Bottom of the lowest band, from local energies, in an oblique lattice with plane group p1

A particle in the infinite continuum has H = −∇² + V, where

V = −C₁ − 0.8 C₂ + 0.6 C₃
C₁ = sin x
C₂ = cos y
C₃ = cos(x − y)

The coordinates are the phases bᵢ·r of the cell's reciprocal basis, so ∇² = ∂x² + 0.5∂x∂y + 1.25∂y², with energies in units of ħ²b₁²/2m. Reciprocal vectors G = (h, j) have integer entries, and |G|² = h² + 0.5hj + 1.25j². Bound the least energy E₀, which is measured from V's mean.

Bounds are rounded outwards (lower ones down, upper ones up). Percentages come from the printed numbers.

Term by term V ≥ −(1×1 + 0.8×1 + 0.6×1) = −2.4, and subdividing the cell proves V ≥ v = −2.1. To improve on E₀ ≥ −2.1, write H = (∇ + ∇S)†·(∇ + ∇S) + ε, with S real and periodic. Here ε = V + ∇²S − |∇S|² is the local energy of exp(−S). The first term is nonnegative and annihilates exp(−S), so min ε ≤ E₀ ≤ max ε (Barta).

Build S from C₁, C₂ and C₃. Each symmetrized wave C below has −∇²C = tC, so its coefficient in ∇Cᵢ·∇Cⱼ is that in CᵢCⱼ times (tᵢ + tⱼ − t)/2.

wave | t | size at most
C₁ | 1 | 1
C₂ | 1.25 | 1
C₃ | 1.75 | 1
C₄ = cos x | 1 | 1
C₅ = sin y | 1.25 | 1
C₆ = sin(x − y) | 1.75 | 1
C₇ = sin(x + y) | 2.75 | 1
C₈ = cos 2x | 4 | 1
C₉ = sin(2x − y) | 4.25 | 1
C₁₀ = cos(x − 2y) | 5 | 1
C₁₁ = cos 2y | 5 | 1
C₁₂ = cos(2x − 2y) | 7 | 1

C₁² = 1/2 − (1/2) C₈, so |∇C₁|² = 1/2 + (1/2) C₈
C₁C₂ = (1/2) C₆ + (1/2) C₇, so ∇C₁·∇C₂ = (1/8) C₆ − (1/8) C₇
C₁C₃ = (1/2) C₅ + (1/2) C₉, so ∇C₁·∇C₃ = (3/8) C₅ − (3/8) C₉
C₂² = 1/2 + (1/2) C₁₁, so |∇C₂|² = 5/8 − (5/8) C₁₁
C₂C₃ = (1/2) C₄ + (1/2) C₁₀, so ∇C₂·∇C₃ = (1/2) C₄ − (1/2) C₁₀
C₃² = 1/2 + (1/2) C₁₂, so |∇C₃|² = 7/8 − (7/8) C₁₂

For S = s₁C₁ + s₂C₂ + s₃C₃, ε has mean −0.5 s₁² − 0.625 s₂² − 0.875 s₃², and its terms include C₁ times −1 − s₁, C₂ times −0.8 − 1.25 s₂ and C₃ times 0.6 − 1.75 s₃.

The coefficients −1, −0.64 and 12/35 would make ∇²S cancel V. Tuned for a term-by-term estimate, S = −0.25 C₁ − 0.25 C₂ + 0.25 C₃ gives
ε = −0.125 − 0.75 C₁ − 0.4875 C₂ + 0.1625 C₃ + 0.0625 C₄ + 0.046875 C₅ − 0.015625 C₆ + 0.015625 C₇ − 0.03125 C₈ − 0.046875 C₉ − 0.0625 C₁₀ + 0.0390625 C₁₁ + 0.0546875 C₁₂.
The waves add up to at most 1.7750 in size, so E₀ ≥ −1.900.

Tuned for the true minimum, S = −0.47 C₁ − 0.35 C₂ + 0.24 C₃ gives
ε = −0.2374125 − 0.53 C₁ − 0.3625 C₂ + 0.18 C₃ + 0.084 C₄ + 0.0846 C₅ − 0.041125 C₆ + 0.041125 C₇ − 0.11045 C₈ − 0.0846 C₉ − 0.084 C₁₀ + 0.0765625 C₁₁ + 0.0504 C₁₂.
At (π/2, 0), ε ≈ −0.993, and subdivision proves −1.000 ≤ ε ≤ 0.96 everywhere.

Since min ε is concave in S, it can be maximized numerically, and then proved by subdivision. The listed waves join S in order of their terms' sizes in the last ε above. The shortfall is measured from the upper end of −0.7097 ≤ E₀ ≤ −0.7096, which Ritz's method and a Schur complement give in 445 fully symmetric functions (the ground state is positive, so it has that symmetry).

waves in S | rounded coefficients of C₁, C₂, C₃ | E₀ ≥ | relative shortfall | time
C₁, C₂ and C₃ | −0.47, −0.35, 0.24 | −0.998 | 41% | 46 ms
+ C₅, C₈ | −0.67, −0.40, 0.21 | −0.904 | 27% | 60 ms
+ C₄, C₉, C₁₀ | −0.69, −0.43, 0.26 | −0.881 | 24% | 59 ms
+ C₆, C₇, C₁₁, C₁₂ | −0.66, −0.46, 0.28 | −0.786 | 11% | 91 ms
+ 12 more from the previous row's ε | −0.71, −0.49, 0.32 | −0.755 | 6.4% | 0.2 s
+ 24 more from the previous row's ε | −0.74, −0.51, 0.34 | −0.735 | 3.6% | 0.6 s

The dual of the first row minimizes the energy over densities subject only to the uncertainty relation ⟨−∇²⟩ ≥ (1/4) ⟨C₁⟩²/⟨1/2 + (1/2) C₈⟩ and those for other mixtures of C₁, C₂ and C₃. These means are uncertified:

mean of | relaxed density | ground state
C₁ | 0.62 | 0.61
C₂ | 0.50 | 0.49
C₃ | −0.60 | −0.33
−∇² | 0.38 | 0.49

Second-order perturbation theory gives −1²×(1/2)/1 − 0.8²×(1/2)/1.25 − 0.6²×(1/2)/1.75 ≈ −0.8589, which is provably too low, by about 21% of |E₀|.